Lower bounds from spin-reflection positivity for a 12-site piece of the triangular lattice in the attractive Hubbard model

The sites, with one orbital each, lie on a triangular grid:

 1   2   3
   4       5   6   7
     8   9      10
      11  12

The 16 nearest-neighbour bonds are 1–2–3, 5–6–7, 8–9, 11–12, 1–4, 2–4, 3–5, 4–8, 5–9, 6–10, 7–10, 8–11, 9–11 and 9–12. The Hamiltonian is H = −t Σ hᵢⱼ + U Σ nᵢ↑nᵢ↓, where hᵢⱼ = Σσ (c†ᵢσ cⱼσ + h.c.) hops along a bond. Here t = 1 and U = −4, so energies are in units of t.

E(N) is the lowest energy of this finite lattice model with N electrons. We certify E(4) and its even neighbours.

Bounds are rounded outwards (lower ones down, upper ones up), unless marked ≈. Differences and percentages come from the printed numbers.

Every multiplet of 4 electrons has a state with two of each spin. Its amplitudes form a 66×66 matrix W, indexed by the up and down occupations a and b. H acts as L(W) = TW + WT + D∘W, where T is the one-body operator for two spinless fermions, ∘ multiplies entries and D(a, b) = −4a·b. So D is minus a Gram matrix.

Replacing a Hermitian W by |W| can't raise that term and changes no other, so some lowest state has W₀ ⪰ 0 (Lieb). If W ≻ 0 and L(W) ⪰ eW, then E(4) tr(W₀W) = tr(W₀L(W)) ≥ e tr(W₀W). This matrix form of Barta's bound needs only 66×66 factorizations for 4,356 amplitudes. The one-electron levels are −2.895, −2.183, −2.135, −1.153, −0.206, 0.236, 1 (three times), 1.379, 1.716 and 2.240. W = 1 has L(W) = 2T − 8, so the lowest two give e ≈ 2×(−5.078) − 8 = −18.156. The best determinant found gives −12.34540 and a converged Lanczos vector −13.34116. Errors below are measured from the latter, as shares of the correlation energy between the two, 0.99576.

The matrix exp(−βT) is a number-projected BCS state, and multiplying its entries by exp(−gD), a Gutzwiller factor, keeps it positive. With tr W² = 1 and δ = 10⁻⁷ added to the diagonal, the largest e and the Rayleigh quotient bracket E(4) (a dash is below −100):

β | g = 0 | g = 0.05 | g = 0.1 | g = 0.2 | g = 0.3
0.3 | [−14.5, −12.1] | [−14.9, −11.7] | [−15.2, −11.3] | [−15.9, −10.4] | [−16.5, −9.7]
0.5 | [−24, −12.81] | [−13.87, −12.74] | [−14.20, −12.48] | [−15.0, −11.6] | [−15.7, −10.6]
0.7 | [−59, −12.75] | [−19.9, −12.99] | [−13.73, −12.98] | [−14.5, −12.37] | [−15.2, −11.4]
1.5 | [–, −12.2] | [−37, −12.79] | [−19.8, −13.12] | [−14.4, −13.11] | [−14.7, −12.36]
3 | [–, −12.1] | [−44, −12.62] | [−27, −12.99] | [−26, −13.12] | [−27, −12.48]
10 | [–, −12.0] | [−79, −12.52] | [–, −12.89] | [–, −13.06] | [–, −12.48]

The best lower bound here, at β = 0.7 and g = 0.1, errs by 39%, and the best upper bound, at β = 3 and g = 0.2, by 22%. The latter state's own lower bound is worse than that of W = 1. Lanczos vectors grown from W = 1 needn't be positive, so δ is tuned for their lower bounds.

steps | least eigenvalue of W | δ | E(4) ≥ | error | E(4) ≤ | error
4 | −0.01 | 0.1 | −14.20 | 86% | −12.911 | 43%
8 | −0.004 | 0.03 | −14.29 | 95% | −13.293 | 4.8%
12 | −0.001 | 0.01 | −13.79 | 45% | −13.325 | 1.6%
16 | 6×10⁻⁴ | 0.003 | −13.55 | 21% | −13.330 | 1.1%
24 | 3×10⁻⁵ | 0.003 | −13.92 | 58% | −13.34029 | 0.087%
32 | 2×10⁻⁵ | 10⁻⁴ | −13.360 | 1.9% | −13.34115 | 0.0010%

After 72 Lanczos steps, W's eigenvalues begin 0.867, 0.252, 0.216, 0.185 and 0.178. With δ = 10⁻⁷ it proves −13.34118 ≤ E(4) ≤ −13.34116, in 0.03 s. Other sectors go the same way.

N | size of W | free electrons | E(N) ≥ | E(N) ≤ | E(N) − E(N − 2)
2 | 12 | −5.790 | −7.0673 | −7.0672 | –
4 | 66 | −10.156 | −13.3412 | −13.3411 | [−6.2740, −6.2738]
6 | 220 | −14.426 | −19.5570 | −19.5569 | [−6.2159, −6.2157]
8 | 495 | −16.732 | −24.6512 | −24.6511 | [−5.0943, −5.0941]

So at N = 4 the next pair costs 0.0579 to 0.0583 more than the last, against 0.096 for free electrons.